Temple and Schur bounds for Ni₆ as a 2×3 grid

All 6 sites are Ni²⁺ (s = 1). H = Σ J Sᵢ·Sⱼ over 7 bonds (model values, cm⁻¹):
J = 14 on 4–5
J = 12 on 1–4, 2–3, 3–6
J = 8 on 2–5
J = 5 on 5–6
J = 4 on 1–2
Bound E(S), the lowest energy of total spin S, and find the ground state's spin.

Bounds are rounded outwards (lower ones down, upper ones up), and the squared elements w and the terms of Schur's sum are rounded up. Errors and differences come from the printed numbers.

With S(…) summing spins, H is H₀ = 12 S(1,5)·S₄ + 12 S(2,6)·S₃ plus V = 4 S₁·S₂ + 8 S₂·S₅ + 2 S₄·S₅ + 5 S₅·S₆. If S(1,5), S(1,4,5), S(2,6) and S(2,3,6) have spins a, b, c and d, H₀ has Kambe's levels ε = −6 a(a+1) + 6 b(b+1) − 6 c(c+1) + 6 d(d+1) − 24. Piece by piece,
  2 S₅·S(2,4,6) ≥ −2×1×(3 + 1) = −8
  3 S₂·S(1,5) ≥ −3×1×(2 + 1) = −9
  3 S₅·S(2,6) ≥ −3×1×(2 + 1) = −9
  S₁·S₂ ≥ −1×(1 + 1) = −2
Pairs in several pieces get their full J: 3 + 1 = 4 on 1–2; 2×3 + 2 = 8 on 2–5; 3 + 2 = 5 on 5–6. So V ≥ −8 − 9 − 9 − 2 = −28.

By Weyl, a sector's nth level is at least its nth ε − 28; ρ is this bound for n = 2. Its first Kambe state has ⟨H⟩ = η ≥ E, where each bond of V adds J × projection factors × the dot product of the groups it joins. V's squared elements w to other states follow from 6j symbols, and only nonzero ones are listed. Temple gives E ≥ η − Σw/(ρ − η) if η < ρ. The Schur complement gives E ≥ L if L < ρ and Σ w/(ε − 28 − L) ≤ η − L.

S = 0, 15 multiplets: (a, b, c, d) = (2, 1, 2, 1) at ε = −72, (1, 0, 1, 0) at −48, (1, 1, 2, 1) at −48, (2, 1, 1, 1) at −48, …
  η = −72 + 4×(3/4)×(3/4)×(−2) + 8×(3/4)×(3/4)×(−2) + 2×(1/2)×(−3) + 5×(3/4)×(3/4)×(−2) = −94.125, and ρ = −76.
  To (1, 0, 1, 0) at −48: w = (4 − 8 + 5)²×25/108 < 0.2315
  To (1, 1, 2, 1) at −48: w = (3×4 − 3×8 + 4×2 − 3×5)²×5/192 < 9.402
  To (2, 1, 1, 1) at −48: w = (4 + 8 − 5)²×15/64 < 11.49
  To (1, 1, 1, 1) at −24: w = (4 − 8 + 5)²×25/576 < 0.04341
  To (2, 2, 2, 2) at −24: w = (4 + 8 + 5)²×27/320 < 24.39
  To (1, 2, 2, 2) at 0: w = (4 − 8 − 5)²×1/320 < 0.2532
  To (2, 2, 1, 2) at 0: w = (4 + 8 − 5)²×1/320 < 0.1532
  To (1, 2, 1, 2) at 24: w = (4 − 8 + 5)²×1/8640 < 0.0001158
  Temple: E ≥ −94.125 − 45.9634258/18.125 ≥ −96.661.
  Schur: L = −95.759 works, as 0.2315/19.759 + 9.402/19.759 + 11.49/19.759 + 0.04341/43.759 + 24.39/43.759 + 0.2532/67.759 + 0.1532/67.759 + 0.0001158/91.759 ≤ 0.0118 + 0.4759 + 0.5816 + 0.001 + 0.5574 + 0.0038 + 0.0023 + 0.0001 = 1.6339 ≤ 1.634.

S = 1, 36 multiplets: (a, b, c, d) = (2, 1, 2, 1) at ε = −72, (1, 0, 2, 1) at −60, (2, 1, 1, 0) at −60, (1, 1, 2, 1) at −48, …
  η = −72 + 4×(3/4)×(3/4)×(−1) + 8×(3/4)×(3/4)×(−1) + 2×(1/2)×(−3) + 5×(3/4)×(3/4)×(−1) = −84.5625, and ρ = −88.
  To (1, 0, 2, 1) at −60: w = (4 − 8 − 5)²×5/16 < 25.313
  To (2, 1, 1, 0) at −60: w = (4 + 8 − 5)²×5/16 < 15.313
  To (1, 1, 2, 1) at −48: w = (3×4 − 3×8 + 8×2 − 3×5)²×5/768 < 0.78777
  To (2, 1, 1, 1) at −48: w = (4 + 8 − 5)²×15/256 < 2.8711
  To (2, 1, 2, 2) at −48: w = (4 + 8 + 5)²×27/256 < 30.481
  To (2, 2, 2, 1) at −48: w = (4 + 8 + 5)²×27/256 < 30.481
  To (1, 0, 1, 1) at −36: w = (4 − 8 + 5)²×25/432 < 0.057871
  To (1, 1, 1, 0) at −36: w = (4 − 8 + 5)²×25/432 < 0.057871
  To (1, 1, 1, 1) at −24: w = (4 − 8 + 5)²×25/2304 < 0.010851
  To (1, 1, 2, 2) at −24: w = (4 − 8 − 5)²×5/256 < 1.5821
  To (2, 1, 1, 2) at −24: w = (4 + 8 − 5)²×1/256 < 0.19141
  To (1, 2, 2, 1) at −24: w = (4 − 8 − 5)²×1/256 < 0.31641
  To (2, 2, 1, 1) at −24: w = (4 + 8 − 5)²×5/256 < 0.95704
  To (2, 2, 2, 2) at −24: w = (4 + 8 + 5)²×81/1280 < 18.289
  To (1, 1, 1, 2) at 0: w = (4 − 8 + 5)²×5/6912 < 0.00072338
  To (1, 2, 1, 1) at 0: w = (4 − 8 + 5)²×5/6912 < 0.00072338
  To (1, 2, 2, 2) at 0: w = (4 − 8 − 5)²×3/1280 < 0.18985
  To (2, 2, 1, 2) at 0: w = (4 + 8 − 5)²×3/1280 < 0.11485
  To (1, 2, 1, 2) at 24: w = (4 − 8 + 5)²×1/11520 < 0.000086806
  Temple fails, as η ≥ ρ.
  Schur: L = −94.648 works, as 25.313/6.648 + 15.313/6.648 + 0.78777/18.648 + 2.8711/18.648 + 30.481/18.648 + 30.481/18.648 + 0.057871/30.648 + 0.057871/30.648 + 0.010851/42.648 + 1.5821/42.648 + 0.19141/42.648 + 0.31641/42.648 + 0.95704/42.648 + 18.289/42.648 + 0.00072338/66.648 + 0.00072338/66.648 + 0.18985/66.648 + 0.11485/66.648 + 0.000086806/90.648 ≤ 3.80762 + 2.3034 + 0.04225 + 0.15397 + 1.63455 + 1.63455 + 0.00189 + 0.00189 + 0.00026 + 0.0371 + 0.00449 + 0.00742 + 0.02245 + 0.42884 + 0.00002 + 0.00002 + 0.00285 + 0.00173 + 0.00001 = 10.08531 ≤ 10.0855.

S = 2, 40 multiplets: (a, b, c, d) = (2, 1, 2, 1) at ε = −72, (1, 1, 2, 1) at −48, (2, 1, 1, 1) at −48, (2, 1, 2, 2) at −48, …
  η = −72 + 4×(3/4)×(3/4) + 8×(3/4)×(3/4) + 2×(1/2)×(−3) + 5×(3/4)×(3/4) = −65.4375, and ρ = −76.
  To (1, 1, 2, 1) at −48: w = (3×4 − 3×8 − 8×2 − 3×5)²×5/768 < 12.038
  To (2, 1, 1, 1) at −48: w = (4 + 8 − 5)²×15/256 < 2.8711
  To (2, 1, 2, 2) at −48: w = (4 + 8 + 5)²×243/1280 < 54.865
  To (2, 2, 2, 1) at −48: w = (4 + 8 + 5)²×243/1280 < 54.865
  To (1, 0, 2, 2) at −36: w = (4 − 8 − 5)²×1/16 = 5.0625
  To (2, 2, 1, 0) at −36: w = (4 + 8 − 5)²×1/16 = 3.0625
  To (1, 1, 1, 1) at −24: w = (4 − 8 + 5)²×25/2304 < 0.010851
  To (1, 1, 2, 2) at −24: w = (4 − 8 − 5)²×9/256 < 2.8477
  To (2, 1, 1, 2) at −24: w = (4 + 8 − 5)²×9/1280 < 0.34454
  To (1, 2, 2, 1) at −24: w = (4 − 8 − 5)²×9/1280 < 0.56954
  To (2, 2, 1, 1) at −24: w = (4 + 8 − 5)²×9/256 < 1.7227
  To (2, 2, 2, 2) at −24: w = (4 + 8 + 5)²×189/6400 < 8.5346
  To (1, 0, 1, 2) at −12: w = (4 − 8 + 5)²×1/432 < 0.0023149
  To (1, 2, 1, 0) at −12: w = (4 − 8 + 5)²×1/432 < 0.0023149
  To (1, 1, 1, 2) at 0: w = (4 − 8 + 5)²×1/768 < 0.0013021
  To (1, 2, 1, 1) at 0: w = (4 − 8 + 5)²×1/768 < 0.0013021
  To (1, 2, 2, 2) at 0: w = (4 − 8 − 5)²×7/6400 < 0.088594
  To (2, 2, 1, 2) at 0: w = (4 + 8 − 5)²×7/6400 < 0.053594
  To (1, 2, 1, 2) at 24: w = (4 − 8 + 5)²×7/172800 < 0.00004051
  Temple fails, as η ≥ ρ.
  Schur: L = −83.325 works, as 12.038/7.325 + 2.8711/7.325 + 54.865/7.325 + 54.865/7.325 + 5.0625/19.325 + 3.0625/19.325 + 0.010851/31.325 + 2.8477/31.325 + 0.34454/31.325 + 0.56954/31.325 + 1.7227/31.325 + 8.5346/31.325 + 0.0023149/43.325 + 0.0023149/43.325 + 0.0013021/55.325 + 0.0013021/55.325 + 0.088594/55.325 + 0.053594/55.325 + 0.00004051/79.325 ≤ 1.64342 + 0.39196 + 7.49011 + 7.49011 + 0.26197 + 0.15848 + 0.00035 + 0.09091 + 0.011 + 0.01819 + 0.055 + 0.27246 + 0.00006 + 0.00006 + 0.00003 + 0.00003 + 0.00161 + 0.00097 + 0.00001 = 17.88673 ≤ 17.8875.

Diagonalization certifies −95.09177 ≤ E(0) ≤ −95.09176. Errors from that upper end, relative to η − E ≈ −94.125 + 95.09176 = 0.96676, with Schur and Ritz keeping the lowest Kambe states exactly:
  Weyl: ≥ −100 (508%)
  Temple: ≥ −96.661 (162%)
  1 state: ≥ −95.759 (69%), ≤ −94.125 (100%)
  4 states: ≥ −95.176 (8.7%), ≤ −94.690 (42%)
  6 states: ≥ −95.168 (7.9%), ≤ −94.699 (41%)
  10 states: ≥ −95.0970 (0.54%), ≤ −95.072 (2.0%)
  14 states: ≥ −95.09179 (<0.01%), ≤ −95.09133 (0.044%)
Second-order perturbation theory, −94.125 − 0.2315/24 − 9.402/24 − 11.49/24 − 0.04341/48 − 24.39/48 − 0.2532/72 − 0.1532/72 − 0.0001158/96 ≈ −95.520, is too low by 44% of η − E.

For other spins Weyl gives E(3) ≥ −76 from (2, 1, 2, 2), E(4) ≥ −52 from (2, 2, 2, 2), E(5) ≥ −16 from (2, 2, 2, 3), and no less for the rest. So S = 0 is lowest, by between −94.648 + 95.09176 = 0.44376 and −84.5625 + 95.09177 = 10.52927 cm⁻¹.